Glauber dynamics of the Blume–Capel model on the square lattice

Every site of the square lattice (each site has 4 neighbours) has a spin +, 0 or −. A configuration's weight has a factor 5/4 per bond that is ++ or −− (its inverse if +−). At rate 1 each site is redrawn given the rest. Bound the generator's least nonzero decay rate Δ, for all large periodic systems whose sides are multiples of 6 cells.

All bounds and ranges are rounded outwards (lower limits down, upper ones up). The percentage width comes from the printed bounds.

Dobrushin's bound. A one-site difference between two coupled copies heals at rate 1. It spreads to a neighbour no faster than its influence, the total variation by which it changes that neighbour's law. So Δ ≥ 1 − Σ influence. Throughout, outside neighbours are treated as independent, even if shared or adjacent, which only adds cases. A site's law, as one neighbour (the partner) changes, with one row for each value of its odds, up to symmetry:
other neighbours | odds +:0:− without the partner | odds if the partner is +, 0, − | influence (decimals rounded up)
+0− | 1:1:1 | 25:20:16, 1:1:1, 16:20:25 | 9/61
++− | 25:20:16 | 625:400:256, 25:20:16, 1:1:1 | 66/427
++0 | 625:400:256 | 15625:8000:4096, 625:400:256, 25:20:16 | 0.1539
+++ | 15625:8000:4096 | 390625:160000:65536, 15625:8000:4096, 625:400:256 | 0.1461
Here 1 − (4·66/427) gives Δ ≥ 163/427.

Pairs. Minus the generator is a sum H of projectors hₓ = 1 − (conditional average over site x), which commute unless adjacent, so H² ≥ H + Σ{h,h′} over bonds. Also {h,h′} ≥ −c(h + h′), with c the two sites' maximal correlation given the rest. The largest distinct values:
their odds without each other | joint weights | c²
625:400:256, 1:1:1 | [[15625,12500,10000], [8000,8000,8000], [4096,5120,6400]] | 0.0198
625:400:256, 16:20:25 | [[15625,15625,15625], [8000,10000,12500], [4096,6400,10000]] | 0.0195
25:20:16, 25:20:16 | [[625,400,256], [400,320,256], [256,256,256]] | 0.0207
25:20:16, 1:1:1 | [[625,500,400], [400,400,400], [256,320,400]] | 0.0212
25:20:16, 16:20:25 | [[625,625,625], [400,500,625], [256,400,625]] | 0.0208
1:1:1, 1:1:1 | [[25,20,16], [20,20,20], [16,20,25]] | 81/3721
So c ≤ 9/61. Then 1 − (4·9/61) gives Δ ≥ 25/61.

Clusters. A semidefinite program shares the products in H² among the bonds and the connected sets of k sites, so that each set's Σb{h,h′} + Σah is ≥ 0 for every boundary. Then Δ ≥ 1 − Σa, summed over the sets that contain a site.
k | shapes | boundary cases | Δ ≥ (each a constant) | Δ ≥ (each a depends on the neighbours) | unknowns in the latter | seconds
2 | 1 | 28 | 0.409 | 0.429 | 21 | 0.03
3 | 1 | 168 | 0.414 | 0.433 | 74 | 2
Without the positive products of non-neighbours, k = 3 gives 0.433.

Upper bound. Δ ≤ ⟨H²⟩/⟨H⟩ for any test function. Take Σεₓuₓ, with u = 1, 0, −1 on +, 0, − and ε of one sign. With dₓ = hₓuₓ, the ratio is 1 + 2Σ_bonds Re(ε*ε′)⟨dd′⟩/Σ_sites |ε|²⟨d²⟩. Each average lies between its extremes over all boundary conditions of a surrounding patch:
patch | ⟨d²⟩ | ⟨dd′⟩ | Δ ≤
8 sites (0.03 s) | 0.607 to 0.627 | −0.0886 to −0.0832 | 0.470
10 sites (0.04 s) | 0.613 to 0.625 | −0.0882 to −0.0844 | 0.460
12 sites (0.2 s) | 0.616 to 0.624 | −0.0877 to −0.0855 | 0.452
Per cell, the last is 1 + (−4·0.0855)/(0.624). So 0.433 ≤ Δ ≤ 0.452, a width of 4.2% of the upper bound.